Combining N-representability conditions on a budget: the valence electrons of MgBe at 2.95 Å

MgBe, with its nuclei 2.95 Å apart along z. We keep 4 electrons in 8 localized RHF/cc-pVDZ orbitals, and freeze the other 12. Filled in the mean field: 1 = σ(Mg–Be), 2 = s(Mg). Empty: 3 = px(Mg), 4 = py(Mg), 5 = σ*(Mg–Be), 6 = px(Be), 7 = py(Be), 8 = pz(Be).

H = Σ h_pq E_pq + ½ Σ (pq|rs)(E_pq E_rs − δ_qr E_ps), where E_pq = a_p†a_q + b_p†b_q, and a and b annihilate up and down electrons. Our bounds are for this finite model, defined by these rounded integrals, with h_pq = h_qp, (pq|rs) = (qp|rs) = (rs|pq) and all others zero. Repulsion integrals under 4 were replaced by their mean field. All energies are in millihartree.
h11 = −1001, h22 = −881, h33 = −693, h44 = −693, h55 = −673, h66 = −848, h77 = −848, h88 = −830, h12 = −80, h15 = 20, h18 = 73, h25 = −84, h28 = 44, h36 = −37, h47 = −37, h58 = 47
(11|11) = 339, (11|22) = 178, (11|33) = 158, (11|44) = 158, (11|55) = 185, (11|66) = 341, (11|77) = 341, (11|88) = 342, (22|22) = 276, (22|33) = 253, (22|44) = 253, (22|55) = 257, (22|66) = 169, (22|77) = 169, (22|88) = 188, (33|33) = 258, (33|44) = 228, (33|55) = 230, (33|66) = 153, (33|77) = 150, (33|88) = 164, (44|44) = 258, (44|55) = 230, (44|66) = 150, (44|77) = 153, (44|88) = 164, (55|55) = 259, (55|66) = 177, (55|77) = 177, (55|88) = 191, (66|66) = 372, (66|77) = 332, (66|88) = 332, (77|77) = 372, (77|88) = 332, (88|88) = 371
(12|12) = 10, (15|15) = 20, (16|16) = 72, (17|17) = 72, (18|18) = 69, (23|23) = 54, (24|24) = 54, (25|25) = 51, (28|28) = 23, (34|34) = 15, (35|35) = 15, (38|38) = 5, (45|45) = 15, (48|48) = 5, (56|56) = 7, (57|57) = 7, (58|58) = 7, (67|67) = 20, (68|68) = 19, (78|78) = 19
(11|12) = 14, (11|15) = −44, (11|18) = −11, (11|25) = 37, (11|28) = −45, (11|58) = 12, (22|12) = 11, (22|15) = 20, (22|18) = −33, (22|25) = 9, (22|28) = 25, (22|58) = 4, (33|12) = 7, (33|15) = 18, (33|18) = −27, (33|25) = 8, (33|28) = 27, (44|12) = 7, (44|15) = 18, (44|18) = −27, (44|25) = 8, (44|28) = 27, (55|12) = 11, (55|15) = 16, (55|18) = −33, (55|28) = 17, (66|12) = 11, (66|15) = −49, (66|18) = −10, (66|25) = 35, (66|28) = −44, (66|58) = 12, (77|12) = 11, (77|15) = −49, (77|18) = −10, (77|25) = 35, (77|28) = −44, (77|58) = 12, (88|12) = 14, (88|15) = −43, (88|18) = −10, (88|25) = 37, (88|28) = −49, (88|58) = 13
(12|18) = −21, (12|25) = 15, (12|28) = −4, (12|58) = 5, (13|35) = 4, (14|45) = 4, (15|18) = −6, (15|28) = 15, (16|23) = 13, (16|35) = 7, (16|56) = −19, (16|68) = −4, (17|24) = 13, (17|45) = 7, (17|57) = −19, (17|78) = −4, (18|25) = −8, (18|36) = −4, (18|47) = −4, (18|58) = −15, (23|35) = 5, (23|38) = 16, (23|68) = −5, (24|45) = 5, (24|48) = 16, (24|78) = −5, (25|28) = −10, (25|36) = 4, (25|47) = 4, (25|58) = 8, (26|68) = −5, (27|78) = −5

What is the best lower bound on the energy E of the lowest singlet that we can find, if the conditions that we add to P, Q and G may cost 8000 in all? The variational 2-RDM (two-electron reduced density matrix) lower bound, or bootstrap, is a semidefinite program. Its unknowns are the one- and two-body moments (expectation values), and it minimizes ⟨H⟩ under conditions that the true state meets. The moments that it finds, the minimizer, need not be those of any state. They can be taken real, and averaged over spin rotations and the changes of orbitals' signs that leave H unchanged. We start with the sum rules ⟨N⟩ = 4, ⟨E_pq N⟩ = 4⟨E_pq⟩ and ⟨S²⟩ = 0, and with ⟨O†O⟩ ≥ 0 for every O that removes two electrons (the P condition), adds two (Q) or moves one (G).

For orbital 1, say, α1 = a1†a1, β1 = b1†b1, α1′ = 1 − α1, n1 = E11, m1 = 2 − n1, S1 is its spin, and s1 and d1 project on single and double occupation. A configuration lists the number of electrons in each orbital. The upper bound comes from a trial state, here the lowest singlet eigenvector, at −2527.006. Its main configurations, with their weights rounded down, are 22000000 82.8%, 02000200 2.8%, 02000020 2.8%, 02000002 2.2%, 20200000 2.0%, 20020000 2.0%. Numbers are computed in floating point unless they are called proved. Proved bounds are rounded outwards. Unproved energies and gains can be off by 1 in their last digit, as we round them so that they add up. Working uses the printed numbers, an expectation value given without working uses the unrounded moments, and a 0 may be a small number rounded.

P, Q and G give −2531.715, which leaves a gap of 4.709. We show a few of the moments, rounded, in units of 10⁻⁴. We mostly pick ones that differ a lot from the trial state's, or that a test below depends on.
moment | meaning | trial state | minimizer
d8 | pz(Be) doubly occupied | 268 | 313
m2 | holes in s(Mg) | 1562 | 1864
m1m2 | holes in σ(Mg–Be) times holes in s(Mg) | 431 | 1457
m2n8 | holes in s(Mg) times electrons in pz(Be) | 346 | 913
S2·S8 | spin correlation of s(Mg) and pz(Be) | −66 | −132
E82 | an electron from s(Mg) to pz(Be) | 19 | −181
E82² | a pair from s(Mg) to pz(Be) | −674 | −1222
Against the trial state, the minimizer changes the terms of H that move no electrons by +8.16. Among the others, it saves most on moving an electron from s(Mg) to pz(Be) (−2.85), then a pair from s(Mg) to pz(Be) (−1.26), then an electron from σ(Mg–Be) to σ*(Mg–Be) (−1.16).
With K = n3 + n4 + n5 + n6 + n7 + n8 electrons excited, ⟨K(K − 1)⟩/⟨K⟩ would be 1 for double excitations alone. It is 1.15 in the trial state and 1.58 in the minimizer, whose excitations come in larger bunches.

Erdahl's T1 condition is ⟨O†O + OO†⟩ ≥ 0 for any sum O of products of three annihilators. The three-body terms cancel. T2 is like T1, but for products of a creator followed by two annihilators. The negative eigenvalues of the whole T1 matrix, over spin orbitals, add up to −1068 in those units, with most weight on products of the orbitals 118 (14%), 228 (12%), 225 (11%) and 116 (10%). Those of T2 add up to −13311, led by 8†28 (2%), 6†28 (2%), 7†28 (2%) and 1†12 (2%).

To find the numbered tests, we scan thousands of simple inequalities at the minimizer, and pick a few that it breaks, favouring short ones with a large estimated gain.

(1) This tests the amplitude for moving two electrons from s(Mg) to σ(Mg–Be) and pz(Be) with the T2 operators u = b8†a2a8, v = b5†a2a5 and w = b2†a1a8, writing (u,v) for ⟨u†v + vu†⟩.
(u,u) = ⟨α2α8β8′ + α2′α8′β8⟩ = ⟨α8 − α2′α8 + α2′β8 − α8β8⟩ = 426 − 272 + 184 − 313 = 25
(v,v) = ⟨α2α5β5′ + α2′α5′β5⟩ = ⟨α5 − α2′α5 + α2′β5 − α5β5⟩ = 298 − 245 + 263 − 193 = 123
(w,w) = ⟨α1β2′α8 + α1′β2α8′⟩ = ⟨α1′ − α1′β2′ − α1′α8 + β2′α8⟩ = 1052 − 385 − 351 + 184 = 500
(u,v) = ⟨−a5†b8†b5a8⟩ = −77
(u,w) = ⟨−a1†b8†b2a2⟩ = −113
(v,w) = 0
For O = 7u + 4v + w, (O,O) = 49(25) + 16(123) + 500 + 56(−77) + 14(−113) + 8(0) = −2201, which is impossible. The trial state gives 995.

(2) The spin of pz(Be) can't pair fully with s(Mg) and σ*(Mg–Be) at once. They have spin j ≤ 1, and its product with a spin ½ is at least −(j + 1)/2. So S8·(S2 + S5) ≥ −s8.
⟨s8 + S2·S8 + S5·S8⟩ = 225 + (−132) + (−115) = −22, which is impossible. The trial state gives 28.3.

(3) This tests the amplitude for moving an electron from s(Mg) to pz(Be) with the T2 operators u = b8†a2a8, v = b5†a2a5 and w = b2†a2a8.
(u,u) = ⟨α2α8β8′ + α2′α8′β8⟩ = ⟨α8 − α2′α8 + α2′β8 − α8β8⟩ = 426 − 272 + 184 − 313 = 25
(v,v) = ⟨α2α5β5′ + α2′α5′β5⟩ = ⟨α5 − α2′α5 + α2′β5 − α5β5⟩ = 298 − 245 + 263 − 193 = 123
(w,w) = ⟨α2β2′α8 + α2′β2α8′⟩ = ⟨α2′ − α2′β2′ − α2′α8 + β2′α8⟩ = 932 − 738 − 272 + 184 = 106
(u,v) = ⟨−a5†b8†b5a8⟩ = −77
(u,w) = ⟨b8†b2α2′ − b8†b2α8⟩ = 64 − 15 = 49
(v,w) = ⟨−a8†b5†b2a5⟩ = −1
For O = 3u + 2v − w, (O,O) = 9(25) + 4(123) + 106 + 12(−77) − 6(49) − 4(−1) = −391, which is impossible. The trial state gives 167.

T2′ extends T2 by letting each of its two squares add its own single annihilators, on any of the same orbitals, to O. Braces limit O to some orbitals. Three sets in braces give the orbitals for each of O's three factors. We can ask that a few orbitals have a positive reduced density matrix, with only the electron numbers and spins that the other orbitals can complete. Its higher moments are new unknowns, shared with any other condition on those orbitals.
A condition's cost is its number of Lagrange multipliers: one for an equation or inequality, and r(r + 1)/2 for each spin block with r rows, which makes 6304 for P, Q and G. Its least eigenvalue is that of its matrix at the current minimizer, in the moments' units, with a row for each distinct product of operators. Its gain is the rise in the bound when we add it and solve again. A density matrix has a row for each allowed state. Higher moments are chosen to make the least eigenvalue as large as possible, even where kept conditions share them.
These are the candidates, each tried on its own. Some come from the tests. The others are of types drawn at random, with any orbitals picked from many choices for a large estimated gain, at this minimizer or at the one with another candidate added.
condition | cost | least eigenvalue | gain
(a) (2) for every choice of orbitals | 168 | – | 0.044
(b) density matrix of {1,2,5,8} | 507 | −10 | 2.523
(c) density matrix of {2,4,5,8} | 507 | −3.3 | 0.488
(d) T2 on {1,2,5,8}†{1,2,8}{1,5,8} | 1896 | −98 | 1.383
(e) T1 on {1,2,5,6,7,8} | 2695 | −66 | 0.193
(f) T1 on {1,2,3,4,5,8} | 2695 | −51 | 0.206
(g) T1 on {1,2,4,6,7,8} | 2695 | −60 | 0.125
(h) T2′ on {3,4,6,7}†{1,2}{3,4,6,7} | 3454 | −30 | 0.409

Do the gains add? We try some pairs.
conditions | cost | sum of their gains | gain together
(a) and (b) | 675 | 2.567 | 2.523
(a) and (h) | 3622 | 0.453 | 0.409
(b) and (c) | 1014 | 3.011 | 2.527
(b) and (d) | 2403 | 3.906 | 2.523
(b) and (e) | 3202 | 2.716 | 2.540
(c) and (d) | 2403 | 1.871 | 1.397
(c) and (f) | 3202 | 0.694 | 0.594
(c) and (g) | 3202 | 0.613 | 0.563
(c) and (h) | 3961 | 0.897 | 0.750
(d) and (g) | 4591 | 1.508 | 1.386
(d) and (h) | 5350 | 1.792 | 1.515
(e) and (h) | 6149 | 0.602 | 0.552
Of these pairs, (b) and (d) overlap most, by 1.383. No pair gains much more than its parts.

These are all the combinations that fit the budget and leave no room for another candidate.
conditions | cost | sum of their gains | gain together
(a), (b), (c), (d) and (e) | 5773 | 4.631 | 2.543
(a), (b), (c), (d) and (f) | 5773 | 4.644 | 2.550
(a), (b), (c), (d) and (g) | 5773 | 4.563 | 2.529
(a), (b), (c), (d) and (h) | 6532 | 4.847 | 2.750
(a), (b), (c), (e) and (f) | 6572 | 3.454 | 2.570
(a), (b), (c), (e) and (g) | 6572 | 3.373 | 2.543
(a), (b), (c), (e) and (h) | 7331 | 3.657 | 2.754
(a), (b), (c), (f) and (g) | 6572 | 3.386 | 2.557
(a), (b), (c), (f) and (h) | 7331 | 3.670 | 2.756
(a), (b), (c), (g) and (h) | 7331 | 3.589 | 2.750
(a), (b), (d), (e) and (f) | 7961 | 4.349 | 2.569
(a), (b), (d), (e) and (g) | 7961 | 4.268 | 2.540
(a), (b), (d), (f) and (g) | 7961 | 4.281 | 2.554
(a), (c), (d), (e) and (f) | 7961 | 2.314 | 1.484
(a), (c), (d), (e) and (g) | 7961 | 2.233 | 1.440
(a), (c), (d), (f) and (g) | 7961 | 2.246 | 1.434
We keep (a), (b), (c), (f) and (h). Adding up the separate gains would have chosen (a), (b), (c), (d) and (h), and lost 0.006.

The gap is now 1.953. What is still wrong with the minimizer?
moment | meaning | trial state | minimizer
m2 | holes in s(Mg) | 1562 | 1711
m1m2 | holes in σ(Mg–Be) times holes in s(Mg) | 431 | 826
S1·S2 | spin correlation of σ(Mg–Be) and s(Mg) | −52 | −97
E21 | an electron from σ(Mg–Be) to s(Mg) | 490 | 560
E82 | an electron from s(Mg) to pz(Be) | 19 | −60
Against the trial state, the minimizer changes the terms of H that move no electrons by +3.69. Among the others, it saves most on moving an electron from σ(Mg–Be) to s(Mg) (−0.68), then an electron from s(Mg) to pz(Be) (−0.65), then a pair from s(Mg) to pz(Be) (−0.53).

The negative eigenvalues of T1 add up to −209, led by 117 (17%), 116 (16%), 224 (15%) and 223 (15%). Those of T2 add up to −2764, led by 4†24 (2%), 8†16 (2%), 8†17 (2%) and 3†23 (2%).

Leaving out each addition in turn would lose 0.000, 1.953, 0.003, 0.006 and 0.206. So (2) for every choice of orbitals could now be dropped. For comparison, P, Q and G would leave 3.743 with all of T1 at a cost of 15792, or 0.164 with all of T2′ at a cost of 164856.

For the conditions that we kept, the Lagrange multipliers write H as a constant plus terms with nonnegative expectation values (a sum-of-squares certificate, too long to print). Rounding them and the trial state, checking in exact arithmetic and rounding the result outwards proves −2528.960 ≤ E ≤ −2527.006.
Evaluating the certificate in the trial state shows where the remaining gap is, rounded so as to add up: 0.507 in P, 0.075 in Q, 0.888 in G, 0.284 in the density matrix of {1,2,5,8}, 0.040 in the density matrix of {2,4,5,8}, 0.051 in T1 on {1,2,3,4,5,8} and 0.108 in T2′ on {3,4,6,7}†{1,2}{3,4,6,7}. The other condition has under 0.001.